The magnetization curve of the spin-(½, 3/2, 3/2) Heisenberg AB₂ chain

Each cell n ∈ ℤ has spins aₙ, bₙ and cₙ of lengths ½, 3/2 and 3/2 (ħ = 1), and

H = H₀ − h Sᶻ_total, with H₀ = Σₙ [aₙ·bₙ + aₙ·cₙ + bₙ·aₙ₊₁ + cₙ·aₙ₊₁].

Bound M, the ground state's Sᶻ per cell, for h ≥ 0.

Bounds on energies, M and h are rounded outwards (lower ones down, upper ones up). Widths come from the printed bounds.

Let e(h) be the ground-state energy per cell. At h = 4.8, the translates of

K = 0.75 a₁·b₁ + 0.25 a₂·b₂ + a₁·c₁ + b₁·a₂ + c₁·a₂ − 2.75 aᶻ₁ − 2.05 aᶻ₂ − 4.75 bᶻ₁ − 0.05 bᶻ₂ − 4.8 cᶻ₁

add up to H. The lowest sectors of K begin at −15.226 for total Sᶻ = 3/2 (38 states), −15.392 for 5/2 (25), −15.5335 for 7/2 (13) and −15.463 for 9/2 (5). So e(4.8) ≥ −15.534.

Below, L ≤ e comes in the same way from clusters of up to seven spins, with optimized weights. These are separate certificates, which are not printed, and L(4.8) = −15.4836 improves on the bound from K. A matrix-product state with ⟨H₀⟩ ≤ ε and magnetization m (both rounded safely) gives e ≤ U = ε − hm, rounded up. Reversing all spins shows that M ≥ 0 for h > 0. A ground state at h is a trial state at h′, so (h′ − h)M ≤ U(h) − L(h′), and the best h′ on each side gives the last column. A cluster certificate proves M = 3.5 for h > 7.001.

h | ε | m | U | L | proved M
0 | −3.4818 | 2.5 | −3.4818 | −3.5 | within ±2.51
0.6 | −3.4818 | 2.5 | −4.9818 | −4.9891 | 2.469 to 2.501
1.2 | −3.4818 | 2.5 | −6.4818 | −6.4862 | 2.487 to 2.501
1.8 | −3.4818 | 2.5 | −7.9818 | −7.9848 | 2.4939 to 2.5006
2.4 | −3.4818 | 2.5 | −9.4818 | −9.4841 | 2.4963 to 2.5008
3 | −3.4818 | 2.5 | −10.9818 | −10.9836 | 2.4975 to 2.5010
3.6 | −3.4818 | 2.5 | −12.4818 | −12.4834 | 2.4983 to 2.5015
4.2 | −3.4818 | 2.5 | −13.9818 | −13.9834 | 2.4987 to 2.5022
4.8 | −3.4818 | 2.5 | −15.4818 | −15.4836 | 2.4990 to 2.5044
5.4 | −3.4818 | 2.5 | −16.9818 | −16.9844 | 2.499 to 2.554
6 | −2.498 | 2.6654 | −18.4904 | −18.514 | 2.51 to 2.92
6.6 | −0.0393 | 3.0571 | −20.2161 | −20.241 | 2.83 to 3.31
7.2 | 3 | 3.5 | −22.2 | −22.2 | 3.5

The trial energy −3.4818 − 2.5h exceeds L(0.6) by at most 0.0073 and L(5.4) by at most 0.0026, so 2.5 − 0.0073/(h − 0.6) ≤ M ≤ 2.5 + 0.0026/(5.4 − h) in between. For 1.35 ≤ h ≤ 4.05, this keeps M within 2.490 to 2.502, where 5/2 is 5/7 of saturation. The trial state at h = 0 has, averaged over n, ⟨aᶻₙ⟩ = −0.424, ⟨bᶻₙ⟩ = 1.462, ⟨cᶻₙ⟩ = 1.462, ⟨aₙ·bₙ⟩ = −0.871, ⟨aₙ·cₙ⟩ = −0.871, ⟨bₙ·aₙ₊₁⟩ = −0.871 and ⟨cₙ·aₙ₊₁⟩ = −0.871.

At h = 3, the rows 1.2 and 4.8 give (−6.4862 + 10.9818)/1.8 ≤ M ≤ (−10.9818 + 15.4836)/1.8. That interval depends on the cluster (a run of sites in the order a₁, b₁, c₁, a₂, …) as follows. The row a₁…b₂ beats the −15.534 of K on the same cluster, because K has simple weights in place of the optimal ones.

best of up to three clusters of each length, by the sum of both L | L(1.2) | L(4.8) | M(3) | width, as a part of saturation | time
a₁…a₂ | −6.833 | −15.554 | 2.30 to 2.55 | 7.1% | 0.03 s
a₁…b₂ | −6.718 | −15.53 | 2.36 to 2.53 | 4.9% | 0.08 s
a₁…c₂ | −6.501 | −15.501 | 2.489 to 2.511 | 0.63% | 0.2 s
first table (up to 7 spins) | −6.4862 | −15.4836 | 2.4975 to 2.5010 | 0.10% | 0.4 s

The rounded table can't prove an exactly flat plateau, but it limits how wide one can be. A state of magnetization M has ⟨H₀⟩ ≥ L + hM for every row of the first table. To be a ground state it must lie at or below every trial energy, which is possible only between the fields listed here for chosen values of M.

M | ⟨H₀⟩ ≥ | lowest h | highest h
1/2 | −3.5 | 0 | (−3.4818 + 3.5)/(2.5 − 0.5) ≤ 0.01
3/2 | −3.5 | 0 | (−3.4818 + 3.5)/(2.5 − 1.5) ≤ 0.02
5/2 | −3.4834 | 0 | (−2.498 + 3.4834)/(2.6654 − 2.5) ≤ 5.96